Sharing the kinetic energy among the terms of the potential 2 ln r + 0.25√r + r⁴

In the continuum in three dimensions, H = −∇² + V(r) (ħ = 1, mass ½), with V(r) = 2 ln r + 0.25√r + r⁴. Bound the lowest level E for ℓ = 0, ℓ = 2 and ℓ = 4 by splitting H into three one-term problems. Errors, in brackets, are relative to the kinetic energy.

Bounds are rounded outwards (lower ones down, upper ones up), and the scaled levels ε are rounded down. Errors come from the printed numbers.

Give each term a share x of T = −∇². The lowest level of a sum is at least the sum of the lowest levels, which by scaling are 2[ε − ½ ln(2/x)] for 2 ln r, 0.25^(4/5) x^(1/5) ε for 0.25√r and x^(2/3) ε for r⁴. Each ε is the level for coefficients of unit size. It depends on λ, where the centrifugal term is (λ² − ¼)/r². Validated node counts bound ε from below. The best shares make ⟨T⟩ equal in the pieces' own ground states. Next, λ²/r² can have its own shares y, so that a piece's kinetic part is proportional to x(−d²/dr² − 1/(4r²)) + yλ²/r², and its own λ is λ√(y/x). The best y make the pieces agree on ⟨1/r²⟩ too. Moments are uncertified, as is a piece's slack, which is its energy in the true state minus its lowest level. Errors are measured from the middle of the true level's interval.

For ℓ = 0, λ = 0.5, and the true level has 3.48994 < E < 3.48995, ⟨T⟩ ≈ 2.96 and ⟨1/r²⟩ ≈ 3.97. With ε = 1.04433, 1.83339 and 3.79967, equal shares give 0.297 + 0.485 + 1.827, or E ≥ 2.60 (30%), and ⟨T⟩ ≈ 3.00, 0.291 and 3.65. Shares 0.34, 0.0185 and 0.6415 give 0.3167 + 0.2723 + 2.8262, or E ≥ 3.415 (2.5%), with ⟨T⟩ ≈ 2.94, 2.94 and 2.94, and ⟨1/r²⟩ ≈ 4.78, 4.48 and 3.55. With both kinds of share:
term | x | y | own λ | ε | level | ⟨1/r²⟩ | share of slack
2 ln r | 0.27 | 0.475 | 0.66319 | 1.16903 | 0.3356 | 4.02 | 72%
0.25√r | 0.016 | 0.023 | 0.59948 | 1.88771 | 0.2723 | 4.02 | 3%
r⁴ | 0.714 | 0.502 | 0.41925 | 3.55461 | 2.8396 | 4.02 | 25%
This sums to E ≥ 3.447 (1.5%), so y removes 43% of the error. The radial function exp(−½(r/b)²) has ⟨H⟩ ≈ 1.5/b² + 0.03649 + 2 ln b + 0.259263√b + 3.75b⁴. At b = 0.711 that is 2.96724 − 0.64568 + 0.21861 + 0.95832, so E ≤ 3.4985 (0.29%). The radial function exp(−½(r/b)^2.1) has ⟨H⟩ ≈ 1.626797/b² − 0.0309385 + 2 ln b + 0.254703√b + 3.13535b⁴. At b = 0.742 that is 2.95478 − 0.62775 + 0.21940 + 0.95039, so E ≤ 3.4969 (0.23%).

For ℓ = 2, λ = 2.5, and the true level has 11.49714 < E < 11.49715, ⟨T⟩ ≈ 7.61 and ⟨1/r²⟩ ≈ 0.839. With ε = 2.0133, 2.65756 and 10.8424, equal shares give 2.235 + 0.704 + 5.212, or E ≥ 8.15 (44%), and ⟨T⟩ ≈ 3.00, 0.422 and 10.4. Shares 0.132, 0.00899 and 0.85901 give 1.3085 + 0.3417 + 9.7977, or E ≥ 11.447 (0.66%), with ⟨T⟩ ≈ 7.58, 7.60 and 7.60, and ⟨1/r²⟩ ≈ 0.942, 0.921 and 0.824. With both kinds of share:
term | x | y | own λ | ε | level | ⟨1/r²⟩
2 ln r | 0.065 | 0.161 | 3.9346 | 2.38229 | 1.33806 | 0.841
0.25√r | 0.0054 | 0.0107 | 3.5191 | 2.9597 | 0.34362 | 0.838
r⁴ | 0.9296 | 0.8283 | 2.3599 | 10.2968 | 9.80768 | 0.840
This sums to E ≥ 11.4893 (0.10%), so y removes 84% of the error. The radial function r² exp(−½(r/b)^2.3) has ⟨H⟩ ≈ 4.760358/b² + 0.817227 + 2 ln b + 0.30942√b + 8.35043b⁴. At b = 0.791 that is 7.60828 + 0.34831 + 0.27519 + 3.26900, so E ≤ 11.5008 (0.048%).

For ℓ = 4, λ = 4.5, and the true level has 20.37130 < E < 20.37131, ⟨T⟩ ≈ 13.2 and ⟨1/r²⟩ ≈ 0.519. With ε = 2.49711, 3.21233 and 19.3012, equal shares give 3.20 + 0.85 + 9.28, or E ≥ 13.3 (54%), and ⟨T⟩ ≈ 3.00, 0.510 and 18.6. Shares 0.0756, 0.0057 and 0.9187 give 1.7188 + 0.3770 + 18.2404, or E ≥ 20.336 (0.27%), with ⟨T⟩ ≈ 13.2, 13.2 and 13.2, and ⟨1/r²⟩ ≈ 0.564, 0.555 and 0.516. With both kinds of share:
term | x | y | own λ | ε | level | ⟨1/r²⟩
2 ln r | 0.032 | 0.0868 | 7.4114 | 2.94092 | 1.74667 | 0.519
0.25√r | 0.003 | 0.00643 | 6.5881 | 3.66912 | 0.37874 | 0.519
r⁴ | 0.965 | 0.90677 | 4.3621 | 18.6813 | 18.24282 | 0.519
This sums to E ≥ 20.3682 (0.024%), so y removes 91% of the error. The radial function r⁴ exp(−½(r/b)^2.4) has ⟨H⟩ ≈ 8.680035/b² + 1.17449 + 2 ln b + 0.337068√b + 14.14372b⁴. At b = 0.81 that is 13.22974 + 0.75305 + 0.30336 + 6.08841, so E ≤ 20.3746 (0.025%).